A two-dimensional donor in a disc with a magnetic field: hypervirial bounds

In effective atomic units, H = ½(−i∇ + A)² − 1/r acts in the 2D continuum region r < 8, with ψ = 0 at r = 8. The vector potential A_φ = 0.05r describes a uniform field B = 0.1. States go as e^(imφ). Use moments of the density to locate E, the second level with m = −2, and its force on the wall at r = R = 8, meaning −∂E/∂R at fixed potential. Levels are counted within that sector.

Bounds, including intermediate ones, are rounded outwards (lower ones down, upper ones up). Gaps come from the printed numbers.

Here ½(m/r + A_φ)² = 2/r² − 0.1 + 0.00125r². With r = 8x and e = 128E, u = √r × (radial function) obeys −u″ + Qu = eu, where Q = (15/4)/x² − 16/x − 64/5 + (256/25)x². Let ∫u² dx = 1 and w = u′(1)². For g(0) = 0, the commutator with g∂ + ∂g gives ⟨Dg⟩ = g(1)w, where Dg = ½g‴ + 2(e − Q)g′ − Q′g. So
  g = x: w = 2e + 16⟨1/x⟩ + 128/5 − (1024/25)⟨x²⟩
  g = x²: w = 4e⟨x⟩ − (15/2)⟨1/x⟩ + 48 + (256/5)⟨x⟩ − (1536/25)⟨x³⟩
  g = x³: w = 6e⟨x²⟩ − 12 + 80⟨x⟩ + (384/5)⟨x²⟩ − (2048/25)⟨x⁴⟩
  g = x⁴: w = 8e⟨x³⟩ − (21/2)⟨x⟩ + 112⟨x²⟩ + (512/5)⟨x³⟩ − (512/5)⟨x⁵⟩
  g = x⁵: w = 10e⟨x⁴⟩ + 144⟨x³⟩ + 128⟨x⁴⟩ − (3072/25)⟨x⁶⟩
  g = x⁶: w = 12e⟨x⁵⟩ + (45/2)⟨x³⟩ + 176⟨x⁴⟩ + (768/5)⟨x⁵⟩ − (3584/25)⟨x⁷⟩
  g = x⁷: w = 14e⟨x⁶⟩ + 60⟨x⁴⟩ + 208⟨x⁵⟩ + (896/5)⟨x⁶⟩ − (4096/25)⟨x⁸⟩
  g = x⁸: w = 16e⟨x⁷⟩ + (231/2)⟨x⁵⟩ + 240⟨x⁶⟩ + (1024/5)⟨x⁷⟩ − (4608/25)⟨x⁹⟩
If Dg > 0 inside and g(1) ≤ 0, the two sides have opposite signs, so no level has that e. Dg is linear in e, so checking two energies excludes all between. The windows below are placed knowing the levels, from local-energy bounds.

g = x + 2x² − 103x³ + 329x⁴ − 1316x⁶ + 2138x⁷ − 1378x⁸ + 327x⁹ has g(1) = 0 and
  x·Dg = e(2x + 8x² − 618x³ + 2632x⁴ − 15792x⁶ + 29932x⁷ − 22048x⁸ + 5886x⁹) + 1 + (6788/5)x − (115921/10)x² + (722416/25)x³ + (98918/25)x⁴ − (2372456/25)x⁵ + (248589/5)x⁶ + (575968/5)x⁷ − (115216/25)x⁸ − (6873728/25)x⁹ + (6349824/25)x¹⁰ − (334848/5)x¹¹.
At e = −3 that is 1 + (6758/5)x − (116161/10)x² + (768766/25)x³ − (98482/25)x⁴ − (2372456/25)x⁵ + (485469/5)x⁶ + (126988/5)x⁷ + (1538384/25)x⁸ − (7315178/25)x⁹ + (6349824/25)x¹⁰ − (334848/5)x¹¹, which stays above 0.9 on 0 < x < 1, coming closest near x = 0.
At e = 5 that is 1 + (6838/5)x − (115521/10)x² + (645166/25)x³ + (427918/25)x⁴ − (2372456/25)x⁵ − (146211/5)x⁶ + (1324268/5)x⁷ − (2871216/25)x⁸ − (6137978/25)x⁹ + (6349824/25)x¹⁰ − (334848/5)x¹¹, which stays above 0.9 on 0 < x < 1, coming closest near x = 0.
This excludes −3 ≤ e ≤ 5.

g = x − 19x² + 221x³ − 1349x⁴ + 4263x⁵ − 7370x⁶ + 7079x⁷ − 3557x⁸ + 731x⁹ has g(1) = 0 and
  x·Dg = e(2x − 76x² + 1326x³ − 10792x⁴ + 42630x⁵ − 88440x⁶ + 99106x⁷ − 56912x⁸ + 13158x⁹) + 317/2 − (17692/5)x + (308717/10)x² − (3353904/25)x³ + (7776919/25)x⁴ − (8620508/25)x⁵ + (677041/10)x⁶ + (784784/25)x⁷ + (2634608/5)x⁸ − (24785024/25)x⁹ + (16390656/25)x¹⁰ − (748544/5)x¹¹.
At e = 7 that is 317/2 − (17622/5)x + (303397/10)x² − (3121854/25)x³ + (5888319/25)x⁴ − (1160258/25)x⁵ − (5513759/10)x⁶ + (18128334/25)x⁷ + (642688/5)x⁸ − (22482374/25)x⁹ + (16390656/25)x¹⁰ − (748544/5)x¹¹, which stays above 0.66 on 0 < x < 1, coming closest near x = 0.62.
At e = 18 that is 317/2 − (17512/5)x + (295037/10)x² − (2757204/25)x³ + (2920519/25)x⁴ + (10562992/25)x⁵ − (15242159/10)x⁶ + (45382484/25)x⁷ − (2487472/5)x⁸ − (18863924/25)x⁹ + (16390656/25)x¹⁰ − (748544/5)x¹¹, which stays above 0.25 on 0 < x < 1, coming closest near x = 0.30.
This excludes 7 ≤ e ≤ 18.

Local-energy bounds show that the second level is the only one between e = 18 and 55, with the next Δ ≈ 59.5 higher. For each degree of g, linear programs extend chains of excluded windows inwards from those two values until the steps become small, each aimed part of the way to the known level and checked exactly. On what is left, any g with g(1) = 1 puts w between the extremes of Dg.
degree | new windows | e ≥ | e ≤ | gap/Δ | w ≥ | w ≤ | seconds
4 | 0 | 18 | 55 | 0.62 | – | – | 0.05
6 | 0 | 18 | 55 | 0.62 | – | – | 0.07
8 | 0 | 18 | 55 | 0.62 | – | – | 0.09
10 | 1 | 20 | 55 | 0.59 | – | – | 0.1
12 | 17 | 24.2 | 27.2 | 0.050 | 96.3 | 102.6 | 0.7
14 | 15 | 25.63 | 25.83 | 0.0034 | 99.30 | 99.69 | 0.8
16 | 13 | 25.705 | 25.717 | 2.0e-4 | 99.448 | 99.473 | 1
The best of these give 0.200820 ≤ E ≤ 0.200915, and the force w/(2R³) = w/1024 lies between 0.097117 and 0.097142.

The eigenfunction has e ≈ 25.71, ⟨1/x⟩ ≈ 2.330, ⟨x⟩ ≈ 0.5522 and ⟨x²⟩ ≈ 0.3623 (uncertified), so the first relation reads w ≈ 51.42 + 37.28 + 25.60 − 14.84 ≈ 99.5.